Spectral gap of a quantum graph with eight vertices and 16 wires

The wires are BC, EH, FG of length 1; AG, CH of length 2; AB, AE, BD, DF, DH, GH of length 3; BE, CD, CE, EF, FH of length 4. The Hamiltonian is −d²/dx², with ψ continuous and outgoing slopes that add up to zero at each vertex, so λ₁ = 0. Bound the gap λ₂. Does an extra wire raise it or lower it?

Bounds are rounded outwards (lower ones down, upper ones up). Percentages and ratios come from the printed bounds.

No single cut disconnects the graph, so rearrangement compares it with a ring of the same length 45: λ₂ ≥ 4π²/2025 ≥ 0.0194.

From above, take ψ linear on each wire, with A = 6, B = −9, C = −9, D = −8, E = 2, F = 10, G = 11, H = 2.

wire | ℓ | ∫ψ′² | ∫ψ | ∫ψ²
AB | 3 | 75 | −9/2 | 63
AE | 3 | 16/3 | 12 | 52
AG | 2 | 25/2 | 17 | 446/3
BC | 1 | 0 | −9 | 81
BD | 3 | 1/3 | −51/2 | 217
BE | 4 | 121/4 | −14 | 268/3
CD | 4 | 1/4 | −34 | 868/3
CE | 4 | 121/4 | −14 | 268/3
CH | 2 | 121/2 | −7 | 134/3
DF | 3 | 108 | 3 | 84
DH | 3 | 100/3 | −9 | 52
EF | 4 | 16 | 24 | 496/3
EH | 1 | 0 | 2 | 4
FG | 1 | 1 | 21/2 | 331/3
FH | 4 | 16 | 24 | 496/3
GH | 3 | 27 | 39/2 | 147
all | 45 | 1663/4 | −5 | 5407/3

With its mean removed, λ₂ ≤ (1663/4)/(5407/3 − (−5)²/45) = 14967/64864 ≤ 0.2308.

On all such functions, ∫ψ′² − 0.21∫ψ² has the diagonal (0.6067, 1.147, 1.23, 0.34, 0.9633, 0.9933, 1.413, 1.507) and the off-diagonals −1.035 for ℓ = 1, −0.57 for ℓ = 2, −0.4383 for ℓ = 3 and −0.39 for ℓ = 4. Of its pivots 0.607, 0.830, −0.061, 14.6, 1.24, 0.951, 0.280, 1.95, one is negative, so these functions' gap exceeds 0.21. The rest of a general ψ vanishes at the vertices, adds its energy without a cross term, and costs at least π²/16. By Cauchy–Schwarz, 1/λ₂ ≤ 1/0.21 + 16/π², so λ₂ ≥ 0.1566. Dividing the wires into equal elements, the same two arguments give:

length | nodes | lower | upper | width/upper | time
1 | 37 | 0.1917 | 0.1956 | 2.0% | 3 ms
1/2 | 82 | 0.19228 | 0.19323 | 0.49% | 8 ms
1/4 | 172 | 0.19240 | 0.19265 | 0.13% | 20 ms
1/8 | 352 | 0.192438 | 0.192498 | 0.031% | 0.1 s

On a wire of length ℓ, a solution of energy k² is fixed by its end values, which allows an exact count. The number of levels below k² is Σ⌊kℓ/π⌋ plus the number of negative Gaussian pivots of the vertex matrix with diagonal Σ cot kℓ and off-diagonals −1/sin kℓ.

Here every kℓ is below π, so only the pivots count.

k | pivots, A to H | count
0.43869 | 1.35, 1.68, −0.716, 8.46, 2.09, 1.84, 0.177, 0.00039 | 1
0.4387 | 1.35, 1.68, −0.717, 8.46, 2.09, 1.84, 0.177, −0.010 | 2

The count alone gives 0.1924489 ≤ λ₂ ≤ 0.1924577, and its lower bound is 9.9 times the first one.

An extra wire adds both a connection and some length. The same count is repeated for four of the 28 pairs of vertices, starting where the trial ψ differs most.

added | ℓ | trial ψ at its vertices | new λ₂ ≥ | new λ₂ ≤ | change of midpoint
BG | 1 | −9, 11 | 0.21965 | 0.21966 | +14%
BG | 3 | −9, 11 | 0.21401 | 0.21402 | +11%
BG | 8 | −9, 11 | 0.13504 | 0.13505 | −30%
AD | 1 | 6, −8 | 0.19916 | 0.19917 | +3.5%
AD | 3 | 6, −8 | 0.19740 | 0.19741 | +2.6%
AD | 8 | 6, −8 | 0.12529 | 0.12530 | −35%
GH | 1 | 11, 2 | 0.19994 | 0.19995 | +3.9%
GH | 3 | 11, 2 | 0.18693 | 0.18694 | −2.9%
GH | 8 | 11, 2 | 0.12248 | 0.12249 | −36%
CD | 1 | −9, −8 | 0.18723 | 0.18724 | −2.7%
CD | 3 | −9, −8 | 0.17486 | 0.17487 | −9.1%
CD | 8 | −9, −8 | 0.11414 | 0.11415 | −41%

Among these, the largest rise is 14%, for BG of length 1, and the largest fall is 41%, for CD of length 8.